The order of the levels of a model metal cluster of 20 electrons with a lowered centre

In the continuum in three dimensions, H = −½∇² + V(r) in atomic units, with V(r) = −0.22/(1 + e^((r − 11)/1.6)) − 0.15e^(−0.05r²). The parameters are round model values. A level's label starts with its number of radial nodes plus one. In what order do the bound levels come, as 20 spin-½ particles fill them, and how short a proof does each step have?

Bounds are rounded outwards (lower ones down, upper ones up), and each staircase's heights away from the curve that it bounds, sometimes with an extra margin. Gaps between levels come from the printed numbers.

At a fixed energy ε, the reduced radial function obeys w″ = Qw, with Q = ℓ(ℓ + 1)/r² + 2(V − ε). By Sturm's theorem its zeros count the sector's levels below ε, and raising Q can only remove zeros. So a staircase above Q can prove that one level is below ε, and a staircase below Q that the next is above. The table lists consecutive levels from a validated integration, with the running number of states. It then gives the gap to the next level, between the middles of their intervals and relative to the lower one's binding energy, a separating ε, and the fewest steps found for the two staircases, with at most 60 each and round radii.

level | E between | states | gap | ε | steps
1s | −0.2290 and −0.2289 | 2 | 30% | −0.19 | 4 + 2
1p | −0.1606 and −0.1605 | 8 | 29% | −0.14 | 9 + 6
2s | −0.1143 and −0.1142 | 10 | 11% | −0.108 | 27 + 18
1d | −0.1023 and −0.1022 | 20 | 44% | −0.08 | 7 + 8
2p | −0.05683 and −0.05682 | 26 | 15% | – | none found
1f | −0.04811 and −0.04810 | 40 | 70% | −0.03 | 9 + 10
3s | −0.01451 and −0.01450 | 42 | 59% | – | none found
2d | −0.006018 and −0.006017 | 52 | – | – | –
In this model the 20 particles close the 1d shell, at least 0.0453 below 2p.

Three of these pairs of staircases are written out below. On a step of height ±k², let a be k times its length. Then y = w′/w becomes k(y + k tanh a)/(k + y tanh a) for +k², and k(y − k tan a)/(k + y tan a) for −k². w starts at zero, and the last step adds a zero if it's entered with y < −k. A wall is an infinitely high step, which starts w at zero or ends the count. Each row gives the radius where a step ends, its height (proved in interval arithmetic), a, the new y and the zeros so far. The proof itself uses unrounded a and y.

For 1p < −0.14, Q = 2/r² + 0.28 − 0.44/(1 + e^(0.625(r − 11))) − 0.3e^(−0.05r²), and a staircase above Q must give at least one zero:
r | height | a | y | zeros
1.15 | wall | – | ∞ | 0
2.15 | 1.073 | 1.036 | 1.334 | 0
3.1 | 0.037 | 0.1827 | 0.6075 | 0
6.1 | −0.133 | 1.094 | −0.02334 | 0
7.6 | −0.095 | 0.4623 | −0.1839 | 0
8.9 | −0.047 | 0.2818 | −0.3270 | 0
10.5 | 0.043 | 0.3318 | −0.5261 | 0
15.5 | 0.264 | 2.569 | 1.521 | 1
∞ | 0.284 | – | k ≈ 0.5329 | 1

For 2s > −0.14, Q = 0.28 − 0.44/(1 + e^(0.625r − 6.875)) − 0.3e^(−0.05r²), and a staircase below Q must give at most one zero:
r | height | a | y | zeros
2.4 | −0.46 | 1.628 | −0.03868 | 0
5.9 | −0.383 | 2.166 | 0.8013 | 1
7.8 | −0.196 | 0.8412 | 0.1013 | 1
9.5 | −0.122 | 0.5938 | −0.1125 | 1
11.5 | −0.04 | 0.4000 | −0.2586 | 1
∞ | 0.093 | – | k ≈ 0.3050 | 1

For 1d < −0.08, Q = 6/r² + 0.16 − 0.44/(1 + e^(0.625(r − 11))) − 0.3e^(−0.05r²), and a staircase above Q must give at least one zero:
r | height | a | y | zeros
2.45 | wall | – | ∞ | 0
3.9 | 0.5 | 1.025 | 0.9159 | 0
5.2 | −0.02 | 0.1838 | 0.4036 | 0
8.7 | −0.123 | 1.227 | −0.1369 | 0
10 | −0.068 | 0.3390 | −0.2808 | 0
11.5 | 0.02 | 0.2121 | −0.4295 | 0
∞ | 0.174 | – | k ≈ 0.4171 | 1

For 2p > −0.08, Q = 2/r² + 0.16 − 0.44/(1 + e^(0.625(r − 11))) − 0.3e^(−0.05r²), and a staircase below Q must give at most one zero:
r | height | a | y | zeros
1.4 | 0.469 | 0.9588 | 0.9208 | 0
2.3 | −0.131 | 0.3257 | 0.4295 | 0
7.9 | −0.285 | 2.990 | 0.5831 | 1
9.3 | −0.206 | 0.6354 | 0.1276 | 1
10.5 | −0.148 | 0.4616 | −0.05479 | 1
12 | −0.078 | 0.4189 | −0.1963 | 1
14 | 0.02 | 0.2828 | −0.2548 | 1
∞ | 0.111 | – | k ≈ 0.3332 | 1

For 1f < −0.03, Q = 12/r² + 0.06 − 0.44/(1 + e^(0.625(r − 11))) − 0.3e^(−0.05r²), and a staircase above Q must give at least one zero:
r | height | a | y | zeros
3.1 | wall | – | ∞ | 0
4.6 | 0.687 | 1.243 | 0.9793 | 0
5.8 | 0.091 | 0.3620 | 0.5098 | 0
6.9 | −0.062 | 0.2739 | 0.2792 | 0
9.6 | −0.123 | 0.9469 | −0.09879 | 0
10.5 | −0.086 | 0.2639 | −0.1959 | 0
11.5 | −0.035 | 0.1871 | −0.2884 | 0
13.5 | 0.05 | 0.4472 | −0.4243 | 0
∞ | 0.092 | – | k ≈ 0.3033 | 1

For 3s > −0.03, Q = 0.02(3 − 22/(1 + e^(0.625(r − 11))) − 15e^(−0.05r²)), and a staircase below Q must give at most two zeros:
r | height | a | y | zeros
1.9 | −0.68 | 1.567 | 0.003312 | 0
4.8 | −0.629 | 2.300 | 0.8952 | 1
6.1 | −0.466 | 0.8874 | 0.02176 | 1
9.5 | −0.408 | 2.172 | 1.003 | 2
10.5 | −0.26 | 0.5099 | 0.3419 | 2
11.5 | −0.196 | 0.4427 | 0.09665 | 2
12.5 | −0.127 | 0.3564 | −0.03271 | 2
13.5 | −0.064 | 0.2530 | −0.1015 | 2
15.5 | −0.017 | 0.2608 | −0.1720 | 2
∞ | 0.035 | – | k ≈ 0.1871 | 2